The order of the low levels of He₄⁶⁺ (triangle with a tail, R = 1.25 bohr)

Two electrons move in the continuum around fixed nuclei: He(1), He(2) and He(3) form an equilateral triangle of side R, and He(4) is a distance R beyond He(3), on the line from the triangle's centre, where R = 1.25. In atomic units Ĥ = h₁ + h₂ + 1/r₁₂, with h = −∇²/2 − 2/r_He(1) − 2/r_He(2) − 2/r_He(3) − 2/r_He(4). Energies omit the nuclear repulsion, 4·4/1.25 + 2·4/2.415 ≈ 16.113. The point group is C2v, with He(1) at (0, 0.63, −0.85), He(2) at (0, −0.63, −0.85), He(3) at (0, 0, 0.23) and He(4) at (0, 0, 1.48). Levels are numbered 1¹A₁, 2¹A₁, … in each sector. How much of their order can be proved?

Bounds are rounded outwards (lower ones down, upper ones up). Gaps come from the printed numbers.

The states of h below −2.16 are counted by the eigenvalues above 1 of its Birman–Schwinger kernel. Expanding that in 1540 Sturmians, with a bound on the rest, shows that eigenvalue number 17 is at most 0.965, so there are only 16: 8×a₁ + 4×b₂ + 3×b₁ + a₂. Gaussian orbitals |i⟩ approximate those, and 2×b₂ + 4×a₁ + b₁ + a₂ more allow for correlation. Bounds on their residuals prove h ≥ Σ eᵢ|i⟩⟨i| − 2.16(1 − P), where P projects on all 24. These are the main ones used below, with their radius about the centre of charge, their mean inverse distance from each kind of centre (which shows where they sit) and their e:

orbital | √⟨r²⟩ | ⟨1/r_He(1)⟩ | ⟨1/r_He(3)⟩ | ⟨1/r_He(4)⟩ | e
1a₁ | 0.879 | 1.15 | 1.69 | 0.65 | −7.102
2a₁ | 1.21 | 1.02 | 1.24 | 1.06 | −5.795
1b₂ | 1.25 | 1.49 | 0.83 | 0.44 | −5.159
3a₁ | 1.50 | 0.67 | 1.18 | 1.68 | −4.667
1b₁ | 1.4 | 0.75 | 0.90 | 0.55 | −4.014
2b₂ | 1.6 | 0.69 | 0.83 | 0.71 | −3.422
4a₁ | 1.8 | 0.64 | 0.72 | 0.54 | −3.200

Without repulsion a configuration has its bare energy, the sum of its e. A state with an electron outside P is only known to lie above −7.102 − 2.16 = −9.262, a ceiling on every bound from these orbitals. Bazley's projection restores part of the repulsion: by Cauchy–Schwarz, 1/r₁₂ is at least the operator that is (Q r₁₂ Q)⁻¹ on a set Q of configurations and 0 elsewhere, so that replacement lowers every level. Here Q holds all 576 products, and the true Ĥ in the same space gives upper bounds (15 s). Each gap is relative to the level's distance below the one-electron ion at −7.100.

level | leading configuration (uncertified) | its bare energy | lower | upper | gap
1¹A₁ | (1a₁)² 97% | −7.102 − 7.102 = −14.204 | −13.168 | −13.102 | 1.1%
1³A₁ | 1a₁ 2a₁ 98% | −7.102 − 5.795 = −12.897 | −12.227 | −12.211 | 0.31%
2¹A₁ | 1a₁ 2a₁ 90% | −7.102 − 5.795 = −12.897 | −11.910 | −11.847 | 1.3%
1³B₂ | 1a₁ 1b₂ 99% | −7.102 − 5.159 = −12.261 | −11.539 | −11.508 | 0.70%
1¹B₂ | 1a₁ 1b₂ 93% | −7.102 − 5.159 = −12.261 | −11.322 | −11.237 | 2.1%
2³A₁ | 1a₁ 3a₁ 98% | −7.102 − 4.667 = −11.769 | −11.127 | −11.100 | 0.68%
3¹A₁ | 1a₁ 3a₁ 64% | −7.102 − 4.667 = −11.769 | −10.976 | −10.891 | 2.2%
4¹A₁ | (2a₁)² 71% | −5.795 − 5.795 = −11.590 | −10.729 | −10.653 | 2.1%
1³B₁ | 1a₁ 1b₁ 98% | −7.102 − 4.014 = −11.116 | −10.436 | −10.402 | 1.0%
1¹B₁ | 1a₁ 1b₁ 96% | −7.102 − 4.014 = −11.116 | −10.327 | −10.247 | 2.5%
2³B₂ | 2a₁ 1b₂ 97% | −5.795 − 5.159 = −10.954 | −10.325 | −10.301 | 0.75%
2¹B₂ | 2a₁ 1b₂ 71% | −5.795 − 5.159 = −10.954 | −10.185 | −10.123 | 2.1%
3³B₂ | 1a₁ 2b₂ 98% | −7.102 − 3.422 = −10.524 | −9.898 | −9.871 | 0.97%
3³A₁ | 2a₁ 3a₁ 98% | −5.795 − 4.667 = −10.462 | −9.878 | −9.847 | 1.1%
3¹B₂ | 1a₁ 2b₂ 75% | −7.102 − 3.422 = −10.524 | −9.823 | −9.757 | 2.5%
4³A₁ | 1a₁ 4a₁ 98% | −7.102 − 3.200 = −10.302 | −9.735 | −9.709 | 1.0%
5¹A₁ | 1a₁ 4a₁ 87% | −7.102 − 3.200 = −10.302 | −9.699 | −9.648 | 2.0%

The same calculation puts every other level at −9.608 or above, so exactly 9·1 + 8·3 = 33 states lie lower, counting each level's spin and spatial degeneracy. The proved order is 1¹A₁ < 1³A₁ < 2¹A₁ < 1³B₂ < 1¹B₂ < 2³A₁ < 3¹A₁ < 4¹A₁ < 1³B₁ < {1¹B₁, 2³B₂} < 2¹B₂ < {3³B₂, 3³A₁} < 3¹B₂ < 4³A₁ < 5¹A₁, with overlapping enclosures in braces. Repulsion puts 3³A₁ below 3¹B₂, although 2a₁ 3a₁ starts 0.062 above 1a₁ 2b₂.

Separate Temple–Lehmann bounds with correlated Gaussians narrow 1¹A₁ to [−13.109619, −13.109492], 1³A₁ to [−12.212526, −12.212374], 2¹A₁ to [−11.8554, −11.8542], 1³B₂ to [−11.511258, −11.511110], 3¹A₁ to [−10.9048, −10.9018] and 4¹A₁ to [−10.6682, −10.6640].

Where one configuration makes up at least half of both a triplet and a singlet of the same symmetry, the best of these enclosures test Hund's rule. The means are those of the pure configuration in each spin:

configuration | levels | ⟨r₁₂⟩ | ⟨1/r₁₂⟩ | singlet − triplet | lower level
1a₁ 2a₁ | 1³A₁, 2¹A₁ | 1.63, 1.13 | 0.704, 1.19 | [0.356974, 0.358326] | triplet
1a₁ 1b₂ | 1³B₂, 1¹B₂ | 1.49, 1.17 | 0.764, 1.14 | [0.189110, 0.274258] | triplet
1a₁ 3a₁ | 2³A₁, 3¹A₁ | 1.72, 1.62 | 0.674, 0.933 | [0.1952, 0.2252] | triplet
1a₁ 1b₁ | 1³B₁, 1¹B₁ | 1.58, 1.38 | 0.735, 0.928 | [0.075, 0.189] | triplet
2a₁ 1b₂ | 2³B₂, 2¹B₂ | 1.72, 1.55 | 0.671, 0.944 | [0.116, 0.202] | triplet
1a₁ 2b₂ | 3³B₂, 3¹B₂ | 1.73, 1.68 | 0.675, 0.770 | [0.048, 0.141] | triplet
1a₁ 4a₁ | 4³A₁, 5¹A₁ | 1.89, 1.85 | 0.610, 0.707 | [0.010, 0.087] | triplet